The size of the ground state of a sum of two powers, from energies alone

In the continuum in three dimensions, H = −∇² + V(r) (ħ = 1, mass ½), with V(r) = r² − 0.2/√r. Without its wavefunction, bound the ground state's kinetic energy ⟨T⟩, ⟨r²⟩, ⟨1/r⟩, the probability P of r < 0.8, and the polarizability α, defined by the second-order shift −½αF² under a potential Fz. Each gap is relative to the middle of its interval.

Bounds are rounded outwards (lower ones down, upper ones up), and the least transition energy Δ is rounded down. Gaps and other percentages come from the printed numbers.

Validated node counts give 2.794893 < E < 2.794894 for the ground state, and put the lowest p level above 4.829327. So every dipole transition costs at least Δ = 2.03443. The Thomas–Reiche–Kuhn sum Σ(Eₙ − E)|⟨n|z|0⟩|² = 1 then gives ⟨r²⟩ ≤ 3/Δ ≤ 1.4747 and ⟨T⟩ ≥ 3Δ/4 ≥ 1.5258 (Bertlmann–Martin).

For any f, the ground-state energy E(δ) of H + δf is concave in δ, with slope ⟨f⟩ at 0. So ⟨f⟩ lies between (E(δ) − E)/δ and (E − E(−δ))/δ, which need only lower bounds on E(±δ) and the upper bound on E. A numerical wavefunction was used to choose the size of δ, but any δ gives valid bounds.

For f = T, which changes the mass:
δ | E(δ) above | lower | E(−δ) above | upper | gap
0.1 | 2.94378 | 1.488 | 2.63818 | 1.568 | 5.2%
0.02 | 2.825259 | 1.518 | 2.764216 | 1.534 | 1.0%
0.004 | 2.800991 | 1.5242 | 2.788783 | 1.5278 | 0.24%

For f = r²:
δ | E(δ) above | lower | E(−δ) above | upper | gap
0.1 | 2.93888 | 1.439 | 2.64360 | 1.513 | 5.0%
0.02 | 2.824241 | 1.467 | 2.765255 | 1.482 | 1.0%
0.004 | 2.800786 | 1.4730 | 2.788989 | 1.4763 | 0.22%

For f = 1/r:
δ | E(δ) above | lower | E(−δ) above | upper | gap
0.2 | 3.02006 | 1.125 | 2.56336 | 1.158 | 2.9%
0.04 | 2.840424 | 1.1382 | 2.749108 | 1.1447 | 0.57%
0.008 | 2.804020 | 1.1407 | 2.785757 | 1.1422 | 0.13%

For P, f is 1 inside r = 0.8 and 0 outside:
δ | E(δ) above | lower | E(−δ) above | upper | gap
0.5 | 2.92539 | 0.260 | 2.65188 | 0.287 | 9.9%
0.1 | 2.821967 | 0.2707 | 2.767319 | 0.2758 | 1.9%
0.02 | 2.800348 | 0.2727 | 2.789419 | 0.2738 | 0.40%

From ⟨T⟩ ≤ 1.5278, Heisenberg's inequality gives ⟨r²⟩ ≥ 2.25/⟨T⟩ ≥ 1.4727, and its Coulomb version gives ⟨1/r⟩ ≤ √⟨T⟩ ≤ 1.2361. The first is exact for a Gaussian and the second for an exponential. At the uncertified true values, ⟨T⟩ ≈ 1.5260, ⟨r²⟩ ≈ 1.4746 and ⟨1/r⟩ ≈ 1.1414, these two inequalities miss by at most 0.02% and 8.2%, while the sum rule misses ⟨r²⟩ by at most 0.02% and ⟨T⟩ by at most 0.02%.

Altogether 1.473 ≤ ⟨r²⟩ ≤ 1.4747. Since α = 2Σ|⟨n|z|0⟩|²/(Eₙ − E), Cauchy–Schwarz with the sum rule gives α ≥ ⟨r²⟩²/4.5 ≥ 0.4821 (Kirkwood), and replacing each denominator by Δ gives α ≤ 2⟨r²⟩/(3Δ) ≤ 0.4833.

The same steps for other parameters, each with its own small δ:
- V = r² − 1/√r has Δ = 2.1791 and 1.634 ≤ ⟨T⟩ ≤ 1.641, so 1.371 ≤ ⟨r²⟩ ≤ 1.377, which miss the uncertified 1.3757 by 0.34% and 0.094%. Concavity gives ⟨r²⟩ ≥ 1.373, so 0.418 ≤ α ≤ 0.422.
- V = r² − 4/√r has Δ = 2.827 and 2.120 ≤ ⟨T⟩ ≤ 2.196, so 1.024 ≤ ⟨r²⟩ ≤ 1.062, which miss the uncertified 1.0504 by 2.5% and 1.1%. Concavity gives ⟨r²⟩ ≥ 1.048, so 0.244 ≤ α ≤ 0.251.
- V = r² − 15/√r has Δ = 6.6601 and 4.995 ≤ ⟨T⟩ ≤ 5.968, so 0.3770 ≤ ⟨r²⟩ ≤ 0.4505, which miss the uncertified 0.41981 by 10% and 7.3%. Concavity gives ⟨r²⟩ ≥ 0.4180, so 0.0388 ≤ α ≤ 0.0451.